Barta's bound for the XY model on a 10-site fragment of the face-centred cubic lattice

For 10 spins 1/2, H = Σ (−SᵢˣSⱼˣ − SᵢʸSⱼʸ) over 18 bonds: 1–2, 1–3, 1–4, 2–3, 2–4, 2–5, 2–6, 3–6, 4–6, 5–7, 5–8, 5–9, 5–10, 6–10, 7–8, 7–9, 8–10, 9–10. Bound the lowest energy E with total Sᶻ = 0, and the step from E to the lowest energy with Sᶻ = 1.

Bounds are rounded outwards (lower ones down, upper ones up) unless marked “about”, and the stars' minima are rounded down. Errors and the step's range come from the printed bounds.

Every exchange element is −1/2, though the graph has odd loops, so E ≥ min Hψ/ψ for any ψ > 0 on the 252 configurations with 5 spins down. If a counts antiparallel bonds, ψ = 1 has Hψ/ψ = −0.5a. As a is at most 14 and averages 18×2×5×5/(10×9) = 10, −7 ≤ E ≤ −5.000.

Take ψ = tᵃ with t = 1.11. Exchanging an antiparallel bond's spins adds −½t^(the change in a) to the diagonal energy. The worst configuration at each a:
a | configurations | down spins of the worst | Hψ/ψ
14 | 4 | {1,2,6,8,9} | −½(1 + 9t⁻² + 4t⁻³) ≥ −5.615
13 | 4 | {2,3,4,8,9} | −½(1 + 5t⁻¹ + 7t⁻²) ≥ −5.593
12 | 52 | {1,2,5,6,7} | −½(t + 7 + 2t⁻² + 2t⁻³) ≥ −5.598
11 | 44 | {2,3,4,5,8} | −½(t² + 3t + 3 + 2t⁻¹ + 2t⁻²) ≥ −5.494
10 | 50 | {2,3,5,6,7} | −½(4t² + 2t + 4) ≥ −5.575
9 | 48 | {1,2,3,5,8} | −½(2t³ + 3t² + 2t + 2) ≥ −5.326
8 | 32 | {2,3,4,6,7} | −½(t⁶ + t⁴ + 6) ≥ −4.695
7 | 16 | {1,2,3,4,8} | −½(t⁴ + 4t + 2) ≥ −3.980
2 | 2 | {1,2,3,4,6} | −½(t⁸ + t⁶) ≥ −2.088
So E ≥ −5.615. Raising t worsens the row a = 10, and lowering it a = 14. Numerically, those values of a hold 20% and 4.2% of the true state's weight.

For comparison, a star of d bonds with Sᶻ = m has its lowest level at −Δ/4 − ½√((d+1)²/4 + (Δ² − 1)m²) if |m| ≤ (d − 1)/2, where Δ = 0 is the zz coupling. Its polarized states, at Δd/4, lie higher. H is half the sum of the stars of 3, 4 and 5 bonds around every site, with the minima −4/4, −½√(2.5² − 1×0.5²) and −6/4, so E ≥ ½(−6×1 − 2×1.225 − 2×1.5) = −5.725.

The eigenvector certifies −5.30858 ≤ E ≤ −5.30857. Barta's and Rayleigh's bounds, each optimized, with parameters counted after symmetry and errors relative to that upper end:
  tᵃ (1 parameter): −5.590 (5.3%) and −5.237 (1.3%)
  a factor per bond (7 parameters): −5.418 (2.1%) and −5.254 (1.0%)
  + pairs at distance 2 (12 parameters): −5.346 (0.71%) and −5.30802 (0.010%)
  + all pairs (13 parameters): −5.340 (0.59%) and −5.30803 (0.010%)
Rayleigh's best t is about 1.167, and at its unrounded value Barta's bound is about −5.9.

With 4 spins down, such functions give [−5.204, −5.1208]. So by them alone the step lies between −5.204 + 5.30803 = 0.10403 and −5.1208 + 5.34 = 0.2192. That sector's eigenvector certifies [−5.12267, −5.12266], and the two eigenvectors narrow the difference to [0.1859, 0.18592].